Two-dimensional Be³⁺ at the focus of a parabola, odd in x: a lower bound from the local energy, built term by term

An electron moves in the xz plane at distance r from a nucleus of charge 4 fixed at the origin. A hard wall confines it to r − z ≤ 2. E is the lowest level that is odd in x. In atomic units
  H = −∇²/2 + V, with V = −4/r.
A large variational calculation gives E ≈ −3.29429 (computed), and the continuum for this symmetry starts at 0. The task is to prove a lower bound without a basis set.

The configurations are |z| ≤ r with r − z ≤ 2. The lowest state is unique and has no nodes beyond those that its symmetry forces, so it is χ times a function of r and z, where χ = x. As ∇²χ = 0, ∇²(χf) = χΔf, where Δf = ∇²f + 2∇χ·∇f/χ. Then
  |∇r|² = 1, |∇z|² = 1, ∇r·∇z = z/r, Δr = 3/r, Δz = 0.

The local energy of φ = χ exp(−S) is
  W = Hφ/φ = V + ΔS/2 − |∇S|²/2.
For any state ψ of this form, integration by parts gives ⟨ψ|H − W|ψ⟩ = ∫|∇ψ − ψ∇φ/φ|²/2 ≥ 0, so E ≥ inf W (Barta's inequality). Here S must be finite inside the region. It may have cusps, but no kink across a line, which would add a delta function to W. W is concave in the coefficients of S, so optimizing them is a convex problem with one constraint for each configuration, and only a few constraints are active. Adding a multiple of f to S changes W at the rate Δf/2 − ∇S·∇f. It can raise the best bound by at most its coefficient times the sum of these rates, weighted by the active constraints' Lagrange multipliers. Limits are for ε → 0⁺. Where W diverges, the constraint is that its leading coefficient is not negative, and the rates are those of that coefficient. The rates use the printed coefficients. Multipliers and optimized values are only computed. The multipliers add up to 1, apart from those where W diverges, and negligible ones are left out. “Proved” means that W ≥ the bound, with its denominators cleared, was verified rigorously for all configurations by Bernstein subdivision. Proved bounds are rounded down, and the gaps and their percentages come from the bounds and E as printed.

Start with S = αr + βz + γ ln(2 − r + z), for which
  W = (3α − 8)/(2r) − 3γ/(2r(2 − r + z)) − γ/(2 − r + z)² + γz/(r(2 − r + z)²) − (α − γ/(2 − r + z))²/2 − (β + γ/(2 − r + z))²/2 − z(α − γ/(2 − r + z))(β + γ/(2 − r + z))/r.
With γ = −0.4, β = 0.163 and α = 2.467, E ≥ −3.459 is proved, which leaves a gap of 0.16 to the computed E.
At the optimum, the active constraints are:
  (1) r = 1.31, z = 0.07 (at 87° to +z): multiplier 0.928
  (2) r = 0.5, z = 0.5 (along +z): W = −α²/2 − αβ − β²/2 + 3α − 3γ/2 − 8, multiplier 0.07
  (3) r = 1, z = −0.2 (at 102° to +z): multiplier 0.002
  (4) r = ε, z = ε (at the origin, along +z): εW → 3α/2 − 3γ/4 − 4, multiplier 1.1
Constraint (2) lies on r = ℓ, z = ℓ for some ℓ, where
  W = (6α − 3γ − 16)/(4ℓ) − (α + β)²/2.

Each new term comes from a scan of simple ones, with constants sized from the variational wave function. Every candidate in turn is added, with all the coefficients roughly optimized, and one is picked by how much of the gap it closes, with a penalty for a long Δf. The other candidates shown are sampled afterwards, favouring those that gain, but leaving out any that beat it or nearly tie. Pairs of the candidates shown are tried too, though some may be skipped. A pair is kept only if it looks clearly better than those tried that include the term picked and have no tiny coefficient. The search also tries dropping a term that it added earlier, or changing any constant in it. These tries are reported only when they are adopted.

Round 1. About 45 candidates are tried for a term δf, including these:
  f = z²/(0.2 + r²), Δf = 2/(0.2 + r²) − 16z²/(0.2 + r²)² + 8r²z²/(0.2 + r²)³.
  f = (r − z)⁴, Δf = 36(r − z)³/r.
  f = r²/(2 + r), Δf = 8/(2 + r) − 7r/(2 + r)² + 2r²/(2 + r)³.
  f = ln(2 + r − z), Δf = 3/(r(2 + r − z)) − 2/(2 + r − z)² + 2z/(r(2 + r − z)²).
  f = r² − z², Δf = 6.
  f = (r − z)²/(2 + r), Δf = (40 + 26r + 14z + 5r² + 5rz)(r − z)/(r(2 + r)³).
With all the coefficients optimized again:
  f | rates at (1), (2), (3), (4) | weighted sum | best δ | bound
  z²/(0.2 + r²) | 0.54, −7.5, 0.56, 0 | −0.023 | no gain (meaning under about 1% of what is left to gain)
  (r − z)⁴ | 2.0, 0, 3.7, 0 | 1.9 | 0.0091 | −3.445
  r²/(2 + r) | −1.1, 0.39, −0.70, 0 | −0.99 | no gain
  ln(2 + r − z) | −0.72, 1.5, −0.89, 0.75 | 0.26 | 0.81 | −3.346
  r² − z² | −4.8, 3, −2.7, 0 | −4.2 | no gain
  (r − z)²/(2 + r) | −0.87, 0, −1.2, 0 | −0.81 | −0.10 | −3.406
Keep ln(2 + r − z), so that S = αr + βz + γ ln(2 − r + z) + δ ln(2 + r − z).
With δ = 0.8, γ = −0.77, β = 0.677 and α = 1.91, E ≥ −3.347 is proved, which leaves a gap of 0.053.
At the optimum, the active constraints are:
  (1) r = 0.47, z = 0.13 (at 74° to +z): multiplier 0.77
  (2) r = 0.7, z = −0.7 (along −z): multiplier 0.15
  (3) r = 1, z = 0.66 (at 49° to +z): multiplier 0.08
Constraint (2) lies on r = ℓ, z = −ℓ for some ℓ, where
  W = (3α − 8)/(2ℓ) − 3γ/(4ℓ(1 − ℓ)) − γ/(2(1 − ℓ)²) + 3δ/(2ℓ(2 + 2ℓ)) − 2δ/(2 + 2ℓ)² − (α − β − γ/(1 − ℓ) + 2δ/(2 + 2ℓ))²/2.

Round 2. About 45 candidates are tried for a term ηf, including these:
  f = ln(0.5 + r − z), Δf = 3/(r(0.5 + r − z)) − 2/(0.5 + r − z)² + 2z/(r(0.5 + r − z)²).
  f = (r − z)⁴.
  f = ln(0.5 + r), Δf = 3/(r(0.5 + r)) − 1/(0.5 + r)².
  f = ln(2 + r), Δf = 3/(r(2 + r)) − 1/(2 + r)².
  f = ln(0.5 + r² − z²), Δf = 6/(0.5 + r² − z²) − 4r²/(0.5 + r² − z²)² + 4z²/(0.5 + r² − z²)².
With all the coefficients optimized again:
  f | rates at (1), (2), (3) | weighted sum | best η | bound
  ln(0.5 + r − z) | 0.32, −3.9, 0.15 | −0.33 | −0.099 | −3.327
  (r − z)⁴ | 1.2, −23, 0.56 | −2.5 | −0.013 | −3.316
  ln(0.5 + r) | −0.0042, −2.1, −0.98 | −0.40 | no gain
  ln(2 + r) | 0.13, −0.86, −0.43 | −0.063 | no gain
  ln(0.5 + r² − z²) | 0.089, 6, −1.1 | 0.88 | no gain
Keep (r − z)⁴, so that S = αr + βz + γ ln(2 − r + z) + δ ln(2 + r − z) + η(r − z)⁴.
With η = −0.013, δ = 1, γ = −1, β = 0.8845 and α = 1.691, E ≥ −3.317 is proved, which leaves a gap of 0.023.
At the optimum, the active constraints are:
  (1) r = 1/ε, z = 1/ε (far away, along +z): W → −α²/2 − αβ − β²/2, multiplier 0.57
  (2) r = 0.15, z = −0.15 (along −z): multiplier 0.24
  (3) r = 0.62, z = −0.62 (along −z): multiplier 0.19
  (4) r = 2 − ε, z = ε (at the wall, at 90° to +z): ε²W → −γ²/4 − γ/4, multiplier 0.38

Round 3. About 40 candidates are tried for a term ζf, including these:
  f = ln(0.2 + r − z), Δf = 3/(r(0.2 + r − z)) − 2/(0.2 + r − z)² + 2z/(r(0.2 + r − z)²).
  f = ln(0.3 + r + z), Δf = 3/(r(0.3 + r + z)) − 2/(0.3 + r + z)² − 2z/(r(0.3 + r + z)²).
  f = r² − z².
With all the coefficients optimized again:
  f | rates at (1), (2), (3), (4) | weighted sum | best ζ | bound
  ln(0.2 + r − z) | 0, 0.60, −4.6, 0 | −0.73 | −0.012 | −3.3079
  ln(0.3 + r + z) | 0, 33, 8.1, 0 | 9.5 | no gain
  r² − z² | 3, 3, 3, 0 | 3 | no gain
Keep ln(0.2 + r − z), so that S = αr + βz + γ ln(2 − r + z) + δ ln(2 + r − z) + η(r − z)⁴ + ζ ln(0.2 + r − z).
With ζ = −0.012, η = −0.011, δ = 1.2, γ = −1, β = 0.9452 and α = 1.627, E ≥ −3.3083 is proved, which leaves a gap of 0.014.
The search went further, but those steps are left out, as each gained little or was not proved.

In all, S = 1.627r + 0.9452z − ln(2 − r + z) + 1.2 ln(2 + r − z) − 0.011(r − z)⁴ − 0.012 ln(0.2 + r − z)
gives E ≥ −3.3083. The gap is 8.5% of the first one, and 0.43% of the binding energy. Optimized, all the terms give −3.3079, and leaving out one that was added earlier would give:
  without ln(2 + r − z): −3.377
  without (r − z)⁴: −3.335